An exciton in a polarizable monolayer

The Rytova–Keldysh attraction with screening length r₀ = 1 is v = ∫₀^∞ e^(−t) dt/√(r² + t²). In excitonic units the relative motion in the continuum plane has H = −½∇² + V, with V = −v. Enclose E, the lowest level with angular momentum m = 2.

Bounds are rounded outwards (lower ones down, upper ones up), and coefficients so as to lower each tangent and raise the parabola. Gaps and percentages come from the printed numbers.

On radial functions, with measure r dr, H = −½(d²/dr² + (1/r)d/dr) + 2/r² + V. Near 0, v ≈ ln(1.123/r) + r, and far out v ≈ 1/r − 1/r³. Since V ≥ −1/r, the Coulomb level with no nodes, n = 5/2, gives E ≥ −1²/(2·2.5²) = −2/25. V is convex in 1/r, so it lies above its tangent at r = 6.7, −0.0051 − 0.9472/r. Hence E ≥ −0.0051 − 0.9472²/(2·2.5²) ≥ −0.0769. V is concave in r², so it lies below the parabola −0.1552 + 0.0005663r² that touches at r = 9.5. Its frequency is ω = √0.0011326, so E ≤ −0.1552 + 3ω ≤ −0.0542.

The positive function ψ = r² (r + 2.3)^(0.1357) exp(−0.389r) has
  Hψ/ψ = V − 0.0756605 + 0.825/r + 0.2002873/(r + 2.3) + 0.058642755/(r + 2.3)².
Interval arithmetic shows that this exceeds −0.0763 everywhere, so by Barta's theorem E does too.
Some values, each from the unrounded v:
r | r·v | V | tangent | parabola | Hψ/ψ
0.2 | 0.379 | −1.90 | −4.74 | −0.155 | 2.24
0.8 | 0.705 | −0.881 | −1.19 | −0.155 | 0.145
2 | 0.881 | −0.441 | −0.479 | −0.153 | −0.0540
4 | 0.955 | −0.239 | −0.242 | −0.146 | −0.0748
6 | 0.977 | −0.163 | −0.163 | −0.135 | −0.0760
8 | 0.986 | −0.123 | −0.124 | −0.119 | −0.0758
10 | 0.991 | −0.0991 | −0.0998 | −0.0986 | −0.0756
20 | 0.998 | −0.0499 | −0.0525 | 0.0713 | −0.0752
40 | 0.999 | −0.0250 | −0.0288 | 0.751 | −0.0753

Temple's E ≥ ⟨H⟩ − variance/(ρ − ⟨H⟩) needs a floor ρ under all but one level of m = 2. The tangent at r = 12, with n = 7/2, gives −0.00104 − 0.981²/(2·3.5²) ≥ −0.04033. That is used as ρ. The trial φ = r² (1 + 0.5r)exp(−0.5r) has Hφ = r² (0.75 − 0.0625r)exp(−0.5r) + Vφ, so ⟨H⟩ ≈ 0.07500 − 0.14973 = −0.07473, the first term being kinetic, with variance 7.21e-5. Subtracting 7.21e-5/0.0344 gives E ≥ −0.0769.

Lehmann's and Ritz's bounds from r² (1 + αr)exp(−αr), with a geometric sequence of α chosen afresh in each row. The moments (uncertified) are Ritz's, and the variance is that of the mixture with the highest Temple bound. Gaps are relative to the binding at the best upper bound.
functions | first α | ratio | ⟨r⟩ | ⟨v⟩ | variance | lower | upper | gap/binding | seconds, given the α
1 | 0.5 | – | 7.54 | 0.150 | 7.2e-5 | −0.0769 | −0.0747 | 0.029 | 0.006
2 | 0.46 | 2 | 7.93 | 0.145 | 2.6e-6 | −0.075243 | −0.075167 | 0.0010 | 0.008
3 | 0.46 | 1.5 | 7.94 | 0.145 | 2.6e-6 | −0.075223 | −0.075162 | 8.1e-4 | 0.008
5 | 0.3 | 1.5 | 8.04 | 0.144 | 4.6e-7 | −0.0751968 | −0.0751929 | 5.2e-5 | 0.01
8 | 0.4 | 1.3 | 8.04 | 0.144 | 9.3e-9 | −0.075193503 | −0.075193415 | 1.2e-6 | 0.02
12 | 0.2 | 1.3 | 8.04 | 0.144 | 2.3e-10 | −0.0751934440 | −0.0751934372 | 9.0e-8 | 0.1

So −0.0751934440 ≤ E ≤ −0.0751934372. Half of the variance comes from r < 2.2 with one function, and from r < 0.23 with 12. Relative to the binding energy, the earlier lower bounds fall short of the best upper one by 6.4% (Coulomb), 2.3% (tangent) and 1.5% (Barta). With reduced mass 0.2 and mean permittivity 4.5, the units are 1.19 nm and 269 meV, and the binding is about 20.2 meV.

Varying r₀:
r₀ | tangent | parabola | lower | upper
0.35 | −0.0796 | −0.0553 | −0.079109 | −0.079108
0.7 | −0.0784 | −0.0548 | −0.077159 | −0.077158
1 | −0.0769 | −0.0542 | −0.075194 | −0.075193
1.4 | −0.0747 | −0.0533 | −0.072507 | −0.072506
2.8 | −0.0671 | −0.0495 | −0.064147 | −0.064146